How low can the lattice energy of rigid-ion K₂GeCl₆ be, over all crystal structures?

Ions are modelled as classical hard spheres with central point charges: K⁺ of radius 1.4 Å, Ge⁴⁺ of radius 0.5 Å and Cl⁻ of radius 1.8 Å. Two ions that don't overlap have the energy Z_i Z_j/r, with r in Å, so the unit is e²/(4πε₀ Å), about 14.4 eV. The radii only define a model, which needn't reproduce a real compound. Bound E₀, the infimum of the Ewald energy per formula unit over all periodic arrangements with the composition K₂GeCl₆, at any density and with any cell.

Bounds are rounded outwards (lower ones down, upper ones up), and the separate crystals' energies up. Gaps come from the printed bounds, as does the final percentage saved, which is rounded up.

Onsager spreads each charge over its ion's surface. By Newton's theorem no pair energy changes, and the total with the self-energies Z²/(2R) is a nonnegative field energy. So E₀ ≥ −(2/1.4 + 16/0.5 + 6/1.8)/2 ≈ −(1.4286 + 32 + 3.3333)/2 ≥ −18.4. Shells of like sign may overlap, since that only lowers their repulsion. So the cations' shells can grow by δ if the anions' shrink by δ. The best δ solves 2/(1.4 + δ)² + 16/(0.5 + δ)² = 6/(1.8 − δ)², and δ = 0.94 gives E₀ ≥ −(2/2.34 + 16/1.44 + 6/0.86)/2 ≈ −(0.8547 + 11.1111 + 6.9767)/2 ≥ −9.48.

The contact distances are K–K 2.8, K–Ge 1.9, K–Cl 3.2, Ge–Ge 1, Ge–Cl 2.3, Cl–Cl 3.6, and the radius ratios are 0.78 and 0.28. Each structure type (or its antitype) below has its free parameters tuned within a range and is shrunk until ions touch. Only the nearest shells are listed.
type | Cl around K | Cl around Ge | touching, to 0.5% | volume (Å³) | E, at most
K₂PtCl₆ | 12 at 4.19, 12 at 6.89 | 6 at 2.55, 24 at 6.78 | Cl–Cl | 409 | −6.300
The first is Fm-3m with a = 11.79, K at (1/4, 1/4, 1/4), Ge at (0, 0, 0), Cl at (0.216, 0, 0). Separate crystals, 2 KCl (CsCl type, −0.5508 each) + GeCl₄ (SiF₄ type, −5.5610), give −6.662, which is lower.
The K₂PtCl₆ type lies 3.18 above the better smearing bound. No shells overlap in it, so all of that is field energy.

More generally, replace each pair energy by a smooth h_ij(r) that is no larger beyond contact. If the matrix of Fourier transforms ĥ_ij(k) is positive semidefinite, the sum of h over all pairs and self-pairs is a sum of squares over k, so E₀ ≥ −[2h_KK(0) + h_GeGe(0) + 6h_ClCl(0)]/2. A semidefinite program takes h_ij as a Gaussian-smoothed pair energy plus a polynomial in r² times a Gaussian, and interval arithmetic verifies it. Its dual is the relaxed optimum, a set of neighbour shells (uncertified, and counted only above 0.02 neighbours) that no crystal need have. Gaps are relative to the best lattice energy found.
method | Cl touching K | Cl touching Ge | h_KK(0), h_GeGe(0), h_ClCl(0) | lower bound | gap | seconds (per Gaussian width)
ionic radii | – | – | 0.714, 32.000, 0.556 | −18.4 | 176% | –
shifted radii | – | – | 0.427, 11.111, 1.163 | −9.48 | 42% | –
degree 3 | 0 | 8.4 | 0.3695, 7.7294, 1.1358 | −7.642 | 15% | 1.2
degree 7 | 1.87 | 7.6 | 0.3400, 7.7557, 1.0887 | −7.484 | 12% | 2.2
degree 15 | 1.84 | 7.53 | 0.3373, 7.7349, 1.0875 | −7.468 | 12% | 5.5
degree 23 | 1.84 | 7.52 | 0.3372, 7.7332, 1.0877 | −7.467 | 12% | 10
So −7.467 ≤ E₀ ≤ −6.662.

nearest shells | relaxed optimum | K₂PtCl₆ type
K around K | 0.54 at 7.91, 171 at 11.59 | 6 at 5.89, 12 at 8.33
Ge around K | 1.26 at 5.60, 1.55 at 6.95 | 4 at 5.10, 12 at 9.77
Cl around K | 1.84 at 3.20, 6.7 at 5.98 | 12 at 4.19, 12 at 6.89
Ge around Ge | 5.37 at 4.74, 9.7 at 5.97 | 12 at 8.33, 6 at 11.79
Cl around Ge | 7.52 at 2.30, 36.2 at 5.10 | 6 at 2.55, 24 at 6.78
Cl around Cl | 11.8 at 3.60, 16.4 at 5.62 | 4 at 3.60, 4 at 4.73
Without the hard cores between like charges, the bound falls to −8.52, and the optimum has Cl–Cl pairs at 2.30.

So forming K₂GeCl₆ from the separate crystals above can save at most 13% of their lattice energy.